Grand potential of free fermions on the Shastry–Sutherland lattice at T = 1

The infinite Shastry–Sutherland lattice has sites A, B, C and D in each cell (r₁,r₂). The bonds are A–B, A–B(−1,0), A–C, A–C(0,−1), A–D(−1,−1), B–C, B–D, B–D(0,−1), C–D, C–D(−1,0) and their translates, where a bare letter means cell 0. Spinless fermions hop with the one-particle matrix h, whose elements are −1 on every bond, at zero chemical potential. With Boltzmann's constant 1, bound W = −T ln 2 − Ω, where Ω is the grand potential per site.

Bounds are rounded outwards (lower ones down, upper ones up), and the gaps between them come from the printed numbers.

Over h's eigenvalues ε, Ω = ⟨ε⟩/2 − T⟨ln 2cosh(ε/2T)⟩. So W is the mean of g(x) = ln cosh((1/2)√x) over the spectrum of x = h². As a sum of T ln(1 + x/ν²) over Matsubara frequencies ν, g has derivatives of alternating sign. The largest absolute row sum of h is 5, so x ≤ 25.

Summing the squares in a row of hᵏ gives the diagonal of h²ᵏ.
h²: 5×1² = 5; h⁴: 5² + 4×2² + 12×1² = 53; h⁶: 4×11² + 9² + 6² + 6×4² + 8×3² + 5×2² + 8×1² = 797; h⁸: 53² + 36² + 2×32² + 30² + 4×26² + 4×22² + 4×20² + 10×8² + 6×6² + 8×4² + 9×2² + 4×1² = 14317.

For k = 0, 1, …, the moments mₖ = ⟨xᵏ⟩ begin 1, 5, 53, 797, 14317, 282425, 5871065, 126031505. The means of (25 − x)xᵏ begin 20, 72, 528, 5608, 75500, 1189560.

A Gauss, Radau or Lobatto rule replaces the spectrum by a few weighted nodes with the same moments up to order K, fixing none, one or both ends of x's range as nodes. The others are the roots of a polynomial that is orthogonal under the weight which vanishes at those ends. The rule integrates a Hermite interpolant of g, whose remainder has one sign, so rules with a node at 0 give lower bounds and the others upper bounds.
K = 1: Lobatto gives (4/5) g(0) + (1/5) g(25), so W ≥ 0.362.
   Gauss gives g(5), so W ≤ 0.527.
K = 2: Radau gives (28/53) g(0) + (25/53) g(53/5), so W ≥ 0.458.
   Radau gives (100/107) g(18/5) + (7/107) g(25) ≈ 0.36941 + 0.11864, so W ≤ 0.489.
K = 3: Lobatto gives (112/275) g(0) + (324/583) g(22/3) + (49/1325) g(25) ≈ 0 + 0.4031 + 0.0671, so W ≥ 0.4702.
   Gauss, from the roots of x² − 19x + 42, gives 0.8239 g((19 − √193)/2) + 0.176083 g((19 + √193)/2) ≈ 0.23902 + 0.23802, so W ≤ 0.4771.
K = 4: Radau, from the roots of 21x² − 524x + 2207, gives (700/2207) g(0) + 0.58887 g(5.3656) + 0.09396 g(19.59) ≈ 0 + 0.3292 + 0.1439, so W ≥ 0.4731.
   Radau, from the roots of 24x² − 331x + 558, gives 0.72439 g(1.9661) + 0.251580 g(11.8256) + (175/7283) g(25) ≈ 0.16511 + 0.26614 + 0.04358, so W ≤ 0.4749.
K = 5: Lobatto, from the roots of 558x² − 11049x + 37564, gives 0.2666 g(0) + 0.58543 g(4.3596) + 0.13090 g(15.441) + 0.01706 g(25) ≈ 0 + 0.27379 + 0.16900 + 0.03094, so W ≥ 0.47373.
   Gauss, from the roots of 50x³ − 1567x² + 11323x − 13414, gives 0.612176 g(1.46950) + 0.32684 g(8.5716) + 0.060983 g(21.299) ≈ 0.106171 + 0.268941 + 0.099051, so W ≤ 0.47417.
K = 6: Radau, from the roots of 93898x³ − 3449642x² + 33911971x − 78461491, gives 0.2153 g(0) + 0.549579 g(3.35286) + 0.188219 g(11.2683) + 0.0468613 g(22.1170) ≈ 0 + 0.203905 + 0.191893 + 0.078133, so W ≥ 0.47393.
   Radau, from the roots of 125188x³ − 3344102x² + 20360701x − 20116946, gives 0.54618 g(1.2221) + 0.364526 g(7.18172) + 0.0773968 g(18.3088) + 0.011902 g(25) ≈ 0.079504 + 0.259948 + 0.113004 + 0.021585, so W ≤ 0.47405.

Gaps are relative to the last row's midpoint, W ≈ 0.474, and K = 9 is skipped.
K | W ≥ | W ≤ | gap/W
6 | 0.47393 | 0.47405 | 0.025%
7 | 0.473975 | 0.474005 | 0.0063%
8 | 0.4739876 | 0.4739956 | 0.0017%
10 | 0.47399109 | 0.47399171 | 0.00013%
11 | 0.47399130 | 0.47399148 | 3.8×10⁻⁵%
These rules and 20 exact moments took 0.1 s. The high-temperature series begins 5/8 − 53/192 + 797/2880 − 243389/645120 ≈ 0.2484, with growing terms from the second on. Over a range of T, K = 8 gives:
T | W ≥ | W ≤
4 | 0.152186 | 0.152187
2 | 0.284519 | 0.284520
1 | 0.473987 | 0.473996
1/2 | 0.66625 | 0.66714
1/4 | 0.8016 | 0.8099

Now reverse the hopping's sign on the bond C–D and its translates.
At A, h²: 5×1² = 5; h⁴: 5² + 2×2² + 12×1² = 45; h⁶: 11² + 3×9² + 7² + 6² + 3×3² + 5×2² + 13×1² = 509.
At B, h²: 5×1² = 5; h⁴: 5² + 2×2² + 12×1² = 45; h⁶: 11² + 3×9² + 7² + 3×3² + 11×2² + 13×1² = 497.
At C, h²: 5×1² = 5; h⁴: 5² + 2×2² + 12×1² = 45; h⁶: 11² + 3×9² + 7² + 4² + 3² + 7×2² + 15×1² = 481.
At D, h²: 5×1² = 5; h⁴: 5² + 2×2² + 12×1² = 45; h⁶: 11² + 3×9² + 7² + 4² + 3² + 6×2² + 15×1² = 477.
The moments become 1, 5, 45, 491, 5973, 78245, …, first differing at m₂. With the same K for both models, it takes K = 3 to prove that this lowers Ω, by W ≥ 0.4795 against the old bound, W ≤ 0.4771.